Two-sided bounds on the ionization energies of morpholine

Morpholine, C₄H₉NO, has the SMILES C1COCCN1, whose order numbers its heavy atoms. The conformer taken has these (x, y, z) in Å and their images under x → −x: C1 (−1.21, −0.23, 0.58), C2 (−1.17, 0.23, −0.88), O3 (0, −0.24, −1.53), N6 (0, 0.27, 1.25), H on C1 (−1.28, −1.34, 0.60), H on C1 (−2.09, 0.18, 1.08), H on C2 (−2.02, −0.18, −1.44), H on C2 (−1.22, 1.33, −0.91), H on N6 (0, −0.02, 2.22). Ĥ is the Coulomb Hamiltonian of 8 electrons (40 more are frozen) in 8 orbitals: 9a″² 13a′² 14a′² 15a′² of Hartree–Fock (RHF) in cc-pVDZ, and the span of their 4 most occupied MP2 natural virtuals. Its rounded integrals define a finite-basis problem, not the continuum one. Energies are in eV, with totals counted from E(RHF) = −286.018 Eh. The Fock levels are 9a″ −13.23 (33% on H), 13a′ −12.36 (42% on O3), 14a′ −11.18 (47% on O3), 15a′ −10.07 (63% on N6), 10a″ 17.75 (43% on N6), 16a′ 23.25, 17a′ 25.59 and 18a′ 26.02. Percentages are uncertified weights of orbitals on atoms (all H together) and, below, of vectors in excitations i → a of the RHF determinant (only the largest are listed).

ψ is the lowest of 924 ¹A′ states (in Cs). Bound the vertical ionization energies I₁ ≤ I₂ ≤ …, counted within each symmetry, to ²A′ and ²A″ states of C₄H₉NO⁺ in the same orbitals, with trial spaces of up to n + 1 holes and n particles (1h, 2h1p, …) and sharp floors under higher levels. Bounds are rounded outwards. Widths are taken from the printed bounds; other table entries, intermediate steps and diagnostics use unrounded values.

As exceptions, the intervals for I + ε and comparisons between bounds come from the printed numbers. In the tables, the Ritz value θ₁ is an upper bound, and so is rounded up.

A converged Temple bound fixes ψ's energy at −0.7403. Counted from there, Ritz values θ_j are upper bounds on I_j. Let W be the Gram matrix of their residuals, with W₁₁ = σ₁². Let β_m be level m + 1, rounded down after an untimed diagonalization and proved by a Cholesky factorization, so that I_(m+1) ≥ β_m. If θ_m < β_m, the eigenvalues of the m×m matrix θ_j δ_jk − W_jk/√((β_m − θ_j)(β_m − θ_k)) are lower bounds on I₁ to I_m (Lehmann; Temple for m = 1).

²A′ has 1204 states, beginning with 96% 15a′ hole, 95% 14a′ hole, 96% 13a′ hole and 91% 9a″ 15a′ → 10a″, and β₁ = 10.77, β₂ = 12.10 and β₃ = 29.02. The bare 15a′ hole has θ = 10.074 + 0.740, and 40% of its variance is from 2h1p terms; its largest part is 10% 9a″ 15a′ → 10a″. At 3h2p, θ₁ = 9.597, θ₂ = 10.789, W₁₁ = 1.898, W₂₂ = 1.597 and |W₁₂| = 0.1630. Temple gives I₁ ≥ 9.597 − 1.898/(10.77 − 9.597) ≈ 7.97. For m = 2 the diagonal is 9.597 − 1.898/2.503 = 8.84 and 10.789 − 1.597/1.311 = 9.57, and the coupling 0.1630/√(2.503×1.311) = 0.0900, so I₁ ≥ 8.82 and I₂ ≥ 9.58.
space | size | ms | θ₁ | σ₁ | I₁ ≥ (m = 1) | I₁ ≥ (m = 2) | I₁ ≥ (m = 3) | I₂ without β₁ | I₃ without β₂
1h | 3 | 3 | 10.82 | 7.05 | – | −262 | 8.07 | [9.04, 11.93] | [10.25, 13.11]
2h1p | 39 | 2 | 10.06 | 5.32 | −29.35 | −20.64 | 8.55 | [9.73, 11.26] | [10.83, 12.66]
3h2p | 215 | 5 | 9.597 | 1.38 | 7.979 | 8.827 | 9.498 | [10.700, 10.789] | [12.047, 12.124]
4h3p | 602 | 24 | 9.578 | 0.497 | 9.370 | 9.479 | 9.565 | [10.758, 10.773] | [12.093, 12.113]
5h4p | 989 | 110 | 9.5757 | 0.102 | 9.5669 | 9.5715 | 9.5751 | [10.7700, 10.7706] | [12.1089, 12.1094]
6h5p | 1165 | 180 | 9.5756 | 0.0183 | 9.5752 | 9.5754 | 9.5755 | [10.7704, 10.7705] | [12.1092, 12.1094]
At 2h1p, m = 3 is 26 times as tight as Temple.

²A″ has 1148 states, beginning with 98% 9a″ hole, 44% 15a′² → 10a″, 46% 14a′ 15a′ → 10a″ and 54% 13a′ 15a′ → 10a″, and β₁ = 25.71, β₂ = 27.36 and β₃ = 27.52. The bare 9a″ hole has θ = 13.228 + 0.740, and 8.0% of its variance is from 2h1p terms; its largest part is 12% 9a″ 13a′ 14a′ → 16a′ 17a′. At 2h1p, Temple gives I₁ ≥ 13.854 − 6.135²/(25.71 − 13.854) ≈ 10.67.
space | size | ms | θ₁ | σ₁ | I₁ ≥ (m = 1) | I₁ ≥ (m = 2) | I₁ ≥ (m = 3)
1h | 1 | 2 | 13.97 | 6.39 | 10.49 | – | –
2h1p | 29 | 3 | 13.86 | 6.13 | 10.67 | −6.18 | –
3h2p | 197 | 5 | 13.211 | 0.887 | 13.147 | 13.154 | –
4h3p | 574 | 25 | 13.208 | 0.724 | 13.165 | 13.170 | 13.170
5h4p | 951 | 91 | 13.2030 | 0.0542 | 13.2026 | 13.2027 | 13.2027
At 2h1p, m = 2 is 6.3 times looser than Temple.

The best bounds, including those from β, compare with Koopmans' theorem (ε is the Fock level, as rounded) as follows, for the distinct tabulated levels enclosed to within 2 eV:
state | largest part | I | width/I | Koopmans' −ε | I + ε
1 ²A′ | 96% 15a′ hole | [9.5755, 9.5756] | 0.0010% | 10.07 | [−0.4945, −0.4944]
2 ²A′ | 95% 14a′ hole | [10.7704, 10.7705] | 0.00093% | 11.18 | [−0.4096, −0.4095]
3 ²A′ | 96% 13a′ hole | [12.1092, 12.1094] | 0.0017% | 12.36 | [−0.2508, −0.2506]
1 ²A″ | 98% 9a″ hole | [13.2027, 13.2030] | 0.0023% | 13.23 | [−0.0273, −0.0270]